Bottom of the lowest band, from local energies, in a face-centred cubic lattice with space group F4̄3m

A particle in the infinite continuum has H = −∇² + V, where

V = 1.5 C₁ − 2 C₂
C₁ = cos x cos y cos z
C₂ = sin x sin y sin z

Lengths are in units of a/2π and energies of (2πħ/a)²/2m, for a cube of side a. Reciprocal vectors G = (h, j, l) have integer entries that are all even or all odd, and |G|² = h² + j² + l². Bound the least energy E₀, which is measured from V's mean. “+ cyclic” adds the two images, under x → y → z → x, of all the terms before it in its sum.

Bounds are rounded outwards (lower ones down, upper ones up). Percentages come from the printed numbers.

Term by term V ≥ −(1.5×1 + 2×1) = −3.5, and subdividing the cell proves V ≥ v = −2.01. To improve on E₀ ≥ −2.01, write H = (∇ + ∇S)†·(∇ + ∇S) + ε, with S real and periodic. Here ε = V + ∇²S − |∇S|² is the local energy of exp(−S). The first term is nonnegative and annihilates exp(−S), so min ε ≤ E₀ ≤ max ε (Barta).

Build S from C₁ and C₂. Each symmetrized wave C below has −∇²C = tC, so its coefficient in ∇Cᵢ·∇Cⱼ is that in CᵢCⱼ times (tᵢ + tⱼ − t)/2.

wave | t | size at most
C₁ | 3 | 1
C₂ | 3 | 1
C₃ = cos 2x + cos 2y + cos 2z | 4 | 3
C₄ = cos(2x + 2y) + cos(2x − 2y) + cyclic | 8 | 6
C₅ = cos 2x cos 2y cos 2z | 12 | 1
C₆ = sin 2x sin 2y sin 2z | 12 | 1

C₁² = 1/8 + (1/8) C₃ + (1/16) C₄ + (1/8) C₅, so |∇C₁|² = 3/8 + (1/8) C₃ − (1/16) C₄ − (3/8) C₅
C₁C₂ = (1/8) C₆, so ∇C₁·∇C₂ = −(3/8) C₆
C₂² = 1/8 − (1/8) C₃ + (1/16) C₄ − (1/8) C₅, so |∇C₂|² = 3/8 − (1/8) C₃ − (1/16) C₄ + (3/8) C₅

For S = s₁C₁ + s₂C₂, ε has mean −0.375 s₁² − 0.375 s₂², and its terms include C₁ times 1.5 − 3 s₁ and C₂ times −2 − 3 s₂.

The coefficients 0.5 and −2/3 would make ∇²S cancel V. Tuned for a term-by-term estimate, S = 0.5 C₁ − 0.66 C₂ gives
ε = −0.2571 − 0.02 C₂ + 0.0232 C₃ + 0.04285 C₄ − 0.0696 C₅ − 0.2475 C₆.
The waves add up to at most 0.6638 in size, so E₀ ≥ −0.921.

Tuned for the true minimum, S = 0.38 C₁ − 0.57 C₂ gives
ε = −0.1759875 + 0.36 C₁ − 0.29 C₂ + 0.0225625 C₃ + 0.02933125 C₄ − 0.0676875 C₅ − 0.16245 C₆.
Subdivision proves −0.414 ≤ ε ≤ 0.37 everywhere.

Since min ε is concave in S, it can be maximized numerically, and then proved by subdivision. The listed waves join S in order of their terms' sizes in the last ε above. The shortfall is measured from the upper end of −0.248420 ≤ E₀ ≤ −0.248419, which Ritz's method and a Schur complement give in 944 fully symmetric functions (the ground state is positive, so it has that symmetry).

waves in S | rounded coefficients of C₁, C₂ | E₀ ≥ | relative shortfall | time
C₁ and C₂ | 0.39, −0.57 | −0.411 | 65% | 0.1 s
+ C₄, C₆ | 0.47, −0.63 | −0.327 | 32% | 0.4 s
+ C₃, C₅ | 0.46, −0.64 | −0.274 | 10% | 3.2 s
+ 6 more from the previous row's ε | 0.48, −0.65 | −0.2523 | 1.6% | 0.5 s
+ 12 more from the previous row's ε | 0.48, −0.65 | −0.24898 | 0.23% | 0.8 s

Add one wave to C₁ and C₂ and optimize again. C₆ with a rounded coefficient of −0.0062 gives E₀ ≥ −0.387 (removing 15% of the shortfall). C₃, C₄ and C₅ each remove little or nothing.

Second-order perturbation theory gives −1.5²×(1/8)/3 − 2²×(1/8)/3 ≈ −0.2604, which is provably too low, by about 4.8% of |E₀|.